Glauber dynamics of the Ising antiferromagnet on the checkerboard lattice

Every site of the checkerboard lattice (each site has 4 axial bonds and 2 diagonal bonds) has a spin + or −. A configuration's weight has a factor 2/3 per axial bond with equal spins and 9/10 per diagonal bond with equal spins. At rate 1 each site is redrawn given the rest. Bound the generator's least nonzero decay rate Δ, for all large periodic systems whose sides are multiples of 6 cells.

All bounds and ranges are rounded outwards (lower limits down, upper ones up). The percentage width comes from the printed bounds.

Dobrushin's bound. A one-site difference between two coupled copies heals at rate 1. It spreads to a neighbour no faster than its influence, the total variation by which it changes that neighbour's law. So Δ ≥ 1 − Σ influence. Throughout, outside neighbours are treated as independent, even if shared or adjacent, which only adds cases. A site's law, as one neighbour (the partner) changes, with one row for each value of its odds:
other neighbours | odds +:− without the partner | P(+) if the partner is +, − | influence (decimals rounded up)
axial bond (largest only):
axial +++, diagonal −− | 800:2187 | 1600/8161, 400/1129 | 0.1583
axial ++−, diagonal ++ | 27:50 | 9/34, 81/181 | 1125/6154
axial ++−, diagonal +− | 2:3 | 4/13, 1/2 | 5/26
axial ++−, diagonal −− | 200:243 | 400/1129, 100/181 | 0.1982
axial +−−, diagonal ++ | 243:200 | 81/181, 729/1129 | 0.1982
axial +−−, diagonal +− | 3:2 | 1/2, 9/13 | 5/26
axial +−−, diagonal −− | 50:27 | 100/181, 25/34 | 1125/6154
axial −−−, diagonal ++ | 2187:800 | 729/1129, 6561/8161 | 0.1583
diagonal bond (largest only):
axial ++++, diagonal − | 160:729 | 16/97, 1600/8161 | 0.0312
axial +++−, diagonal + | 2:5 | 9/34, 4/13 | 19/442
axial +++−, diagonal − | 40:81 | 4/13, 400/1129 | 684/14677
axial ++−−, diagonal + | 9:10 | 81/181, 1/2 | 19/362
axial ++−−, diagonal − | 10:9 | 1/2, 100/181 | 19/362
axial +−−−, diagonal + | 81:40 | 729/1129, 9/13 | 684/14677
axial +−−−, diagonal − | 5:2 | 9/13, 25/34 | 19/442
axial −−−−, diagonal + | 729:160 | 6561/8161, 81/97 | 0.0312
With the largest influences rounded up, 1 − (4·0.1982 + 2·19/362) gives Δ ≥ 0.102.

Pairs. Minus the generator is a sum H of projectors hₓ = 1 − (conditional average over site x), which commute unless adjacent, so H² ≥ H + Σ{h,h′} over bonds. Also {h,h′} ≥ −c(h + h′), with c the two sites' maximal correlation given the rest. The largest distinct values:
bond | their odds without each other | joint weights | c²
axial | 200:243, 200:243 | [[40000,72900], [72900,59049]] | 0.03928
diagonal | 9:10, 9:10 | [[81,100], [100,100]] | 1900²/(181·200·181·200) = 361/131044
So the largest c on each bond equals the largest influence, and this gains nothing on Dobrushin.

The coefficient of h may depend on the other sites, which h leaves alone. An exact check shows {h,h′} + ah + a′h′ ≥ 0 with these a, listed by the site's odds without its partner, for partner +, −:
diagonal bond: 8:45 → 0.028, 0.027; 160:729 → 0.032, 0.032; 40:81 → 0.047, 0.048; 9:10 → 0.054, 0.052; 10:9 → 0.052, 0.054; 81:40 → 0.048, 0.047; 729:160 → 0.032, 0.032; 45:8 → 0.027, 0.028; 2:5 → 0.044, 0.043; 5:2 → 0.043, 0.044
axial bond: 6:25 → 0.196, 0.114; 8:27 → 0.196, 0.131; 800:2187 → 0.194, 0.148; 27:50 → 0.213, 0.169; 200:243 → 0.199, 0.198; 243:200 → 0.198, 0.199; 50:27 → 0.169, 0.213; 2187:800 → 0.148, 0.194; 27:8 → 0.131, 0.196; 25:6 → 0.114, 0.196; 2:3 → 0.207, 0.184; 3:2 → 0.184, 0.207
Over its bonds, a site's a add up, for example, to 0.047 + 0.043 + 0.131 + 3·0.207 = 0.842 amid axial +++−, diagonal +−; 2·0.054 + 2·0.169 + 2·0.198 = 0.842 amid axial ++−−, diagonal ++; 0.052 + 0.052 + 2·0.184 + 2·0.184 = 0.84 amid axial ++−−, diagonal +−; 2·0.048 + 3·0.199 + 0.148 = 0.841 amid axial +−−−, diagonal ++; 0.047 + 0.043 + 0.131 + 3·0.207 = 0.842 amid axial +−−−, diagonal +−; 2·0.048 + 0.148 + 3·0.199 = 0.841 amid axial +++−, diagonal −−; 2·0.054 + 2·0.198 + 2·0.169 = 0.842 amid axial ++−−, diagonal −−; 0.032 + 0.027 + 4·0.196 = 0.843 amid axial −−−−, diagonal +−. The largest possible sum is 0.843, so Δ ≥ 0.157.

Clusters. A semidefinite program shares the products in H² among the bonds and the connected sets of k sites, so that each set's Σb{h,h′} + Σah is ≥ 0 for every boundary. Then Δ ≥ 1 − Σa, summed over the sets that contain a site.
k | shapes | boundary cases | Δ ≥ (each a constant) | Δ ≥ (each a depends on the neighbours) | unknowns in the latter | seconds
2 | 2 | 133 | 0.102 | 0.161 | 44 | 0.09
3 | 4 | 2394 | 0.323 | 0.363 | 274 | 5
Without the positive products of non-neighbours, k = 3 gives 0.361.

Upper bound. Δ ≤ ⟨H²⟩/⟨H⟩ for any test function. Take Σεₓuₓ, with u = 1, −1 on +, − and ε changing sign across axial bonds only. With dₓ = hₓuₓ, the ratio is 1 + 2Σ_bonds Re(ε*ε′)⟨dd′⟩/Σ_sites |ε|²⟨d²⟩. Each average lies between its extremes over all boundary conditions of a surrounding patch:
patch | ⟨d²⟩ | ⟨dd′⟩ axial | ⟨dd′⟩ diagonal | Δ ≤
10 sites (0.04 s) | 0.828 to 0.876 | 0.145 to 0.161 | 0.0342 to 0.0417 | 0.434
14 sites (0.06 s) | 0.837 to 0.873 | 0.15 to 0.158 | 0.0369 to 0.0402 | 0.405
20 sites (0.8 s) | 0.855 to 0.866 | 0.153 to 0.156 | 0.0383 to 0.0396 | 0.385
Per cell, the last is 1 + (−8·0.153 + 4·0.0396)/(2·0.866). So 0.363 ≤ Δ ≤ 0.385, a width of 5.7% of the upper bound.